Closed walks for free fermions on a graph of six sites and eight bonds

Each site has one fermion mode, and the number of particles is free. Enclose the lowest eigenvalue E₀ of
  (a) H = (−c₁†c₂ − c₂†c₃ − c₂†c₄ − c₂†c₅ − c₂†c₆ − c₄†c₅ − c₄†c₆ − c₅†c₆ + h.c.) + 2c₁†c₁ + c₂†c₂ + 2c₃†c₃
  (b) H = (−c₁†c₂ − c₂†c₃ − c₂†c₄ − c₂†c₅ − c₂†c₆ − 2c₄†c₅ − 2c₄†c₆ − 2c₅†c₆ + h.c.) − c₁†c₁ + c₂†c₂ − c₃†c₃ + c₄†c₄ + c₅†c₅ + c₆†c₆
  (c) H = (−c₁†c₂ − c₂†c₃ − c₂†c₄ − c₂†c₅ − c₂†c₆ − c₄†c₅ − c₄†c₆ − c₅†c₆ + h.c.) + 2c₁†c₁ + 2c₃†c₃

Bounds, including intermediate ones, are rounded outwards (lower ones down, upper ones up). Percentages come from the rounded numbers as printed.

(a) Let T be the one-particle matrix. Filling its negative levels gives E₀ = (tr T − S)/2, with S = tr |T|. S is bounded through the traces of powers of T, which are sums over closed walks. Here tr T = 5. Applied to each site's unit vector, T, T² and T³ give
  site 1 (and 3, in another order): (2, −1, 0, 0, 0, 0), (5, −3, 1, 1, 1, 1), (13, −12, 5, 1, 1, 1)
  site 2: (−1, 1, −1, −1, −1, −1), (−3, 6, −3, 1, 1, 1), (−12, 9, −12, −8, −8, −8)
  site 4 (and 5, 6): (0, −1, 0, 0, −1, −1), (1, 1, 1, 3, 2, 2), (1, −8, 1, −5, −6, −6)
Their squared norms add up to tr T² = 2·5 + 6 + 3·3 = 25, tr T⁴ = 2·38 + 57 + 3·20 = 193 and tr T⁶ = 2·341 + 561 + 3·163 = 1732. By Hölder's inequality, √((tr T²)³/tr T⁴) ≤ S ≤ √(n tr T²) for n sites. That is √(25³/193) ≤ S ≤ √(6·25), or 8.9976 ≤ S ≤ 12.2475.

By the rows' sums of absolute values, every level has a size x between 0 and 6. Sum over the levels a polynomial that is nonnegative there, and whose only odd power is x:
  (x − 2)²(6 − x)(x + 10) = −x⁴ + 72x² − 256x + 240, so S ≤ (−193 + 72·25 + 240·6)/256 = 3047/256 ≤ 11.9024
  (x² − 4x + 3)²(x² + 8x + 19) = x⁶ − 23x⁴ + 235x² − 384x + 171, so S ≤ (1732 − 23·193 + 235·25 + 171·6)/384 = 699/64 ≤ 10.9219
  x(x − 3)²(6 − x)(2x² + 24x + 81) = −2x⁶ + 117x⁴ − 2349x² + 4374x, so S ≥ (2·1732 − 117·193 + 2349·25)/4374 ≥ 9.0553
Finally, E₀ = (5 − S)/2.

Hence −2.9610 ≤ E₀ ≤ −2.0276, a gap of 21% of the upper bound's depth below the spectrum's mean (at 5/2). Numerically (uncertified) E₀ ≈ −2.8678, so the upper bound has 90% of the slack.

(b) Here tr T = 2. Applied to each site's unit vector, T, T² and T³ give
  site 1 (and 3): (−1, −1, 0, 0, 0, 0), (2, 0, 1, 1, 1, 1), (−2, −6, −1, −3, −3, −3)
  site 2: (−1, 1, −1, −1, −1, −1), (0, 6, 0, 2, 2, 2), (−6, 0, −6, −12, −12, −12)
  site 4 (and 5, 6): (0, −1, 0, 1, −2, −2), (1, 2, 1, 10, 1, 1), (−3, −12, −3, 4, −23, −23)
So tr T² = 2·2 + 6 + 3·10 = 40, tr T⁴ = 2·8 + 48 + 3·108 = 388 and tr T⁶ = 2·68 + 504 + 3·1236 = 4348. By Hölder's inequality, √(40³/388) ≤ S ≤ √(6·40), or 12.8432 ≤ S ≤ 15.4920.

Now x ≤ 6:
  (2x − 5)²(6 − x)(x + 11) = −4x⁴ + 339x² − 1445x + 1650, so S ≤ (−4·388 + 339·40 + 1650·6)/1445 ≤ 15.1613
  (x² − 5x + 5)²(x² + 10x + 30) = x⁶ − 35x⁴ + 575x² − 1250x + 750, so S ≤ (4348 − 35·388 + 575·40 + 750·6)/1250 = 14.6144
  x(x − 3)²(6 − x)(2x² + 24x + 81) = −2x⁶ + 117x⁴ − 2349x² + 4374x, so S ≥ (2·4348 − 117·388 + 2349·40)/4374 ≥ 13.0909
Finally, E₀ = (2 − S)/2.

Hence −6.3072 ≤ E₀ ≤ −5.5454, a gap of 12% of the upper bound's depth below the spectrum's mean (at 1). Numerically E₀ ≈ −6.2015, so the upper bound has 86% of the slack.

(c) Here tr T = 4. Applied to each site's unit vector, T, T² and T³ give
  site 1 (and 3): (2, −1, 0, 0, 0, 0), (5, −2, 1, 1, 1, 1), (12, −9, 4, 0, 0, 0)
  site 2: (−1, 0, −1, −1, −1, −1), (−2, 5, −2, 2, 2, 2), (−9, −2, −9, −9, −9, −9)
  site 4 (and 5, 6): (0, −1, 0, 0, −1, −1), (1, 2, 1, 3, 2, 2), (0, −9, 0, −6, −7, −7)
So tr T² = 2·5 + 5 + 3·3 = 24, tr T⁴ = 2·33 + 45 + 3·23 = 180 and tr T⁶ = 2·241 + 409 + 3·215 = 1536. By Hölder's inequality, √(24³/180) ≤ S ≤ √(6·24), or 8.7635 ≤ S ≤ 12.

Now x ≤ 5:
  (x − 2)²(5 − x)(x + 9) = −x⁴ + 57x² − 196x + 180, so S ≤ (−180 + 57·24 + 180·6)/196 = 81/7 ≤ 11.5715
  (x² − 4x + 3)²(x² + 8x + 19) = x⁶ − 23x⁴ + 235x² − 384x + 171, so S ≤ (1536 − 23·180 + 235·24 + 171·6)/384 = 677/64 ≤ 10.5782
  x(2x − 5)²(5 − x)(8x² + 80x + 225) = −32x⁶ + 1300x⁴ − 18125x² + 28125x, so S ≥ (32·1536 − 1300·180 + 18125·24)/28125 ≥ 8.8942
Finally, E₀ = (4 − S)/2.

Hence −3.2891 ≤ E₀ ≤ −2.4471, a gap of 19% of the upper bound's depth below the spectrum's mean (at 2). Numerically E₀ ≈ −3.1055, so the upper bound has 78% of the slack.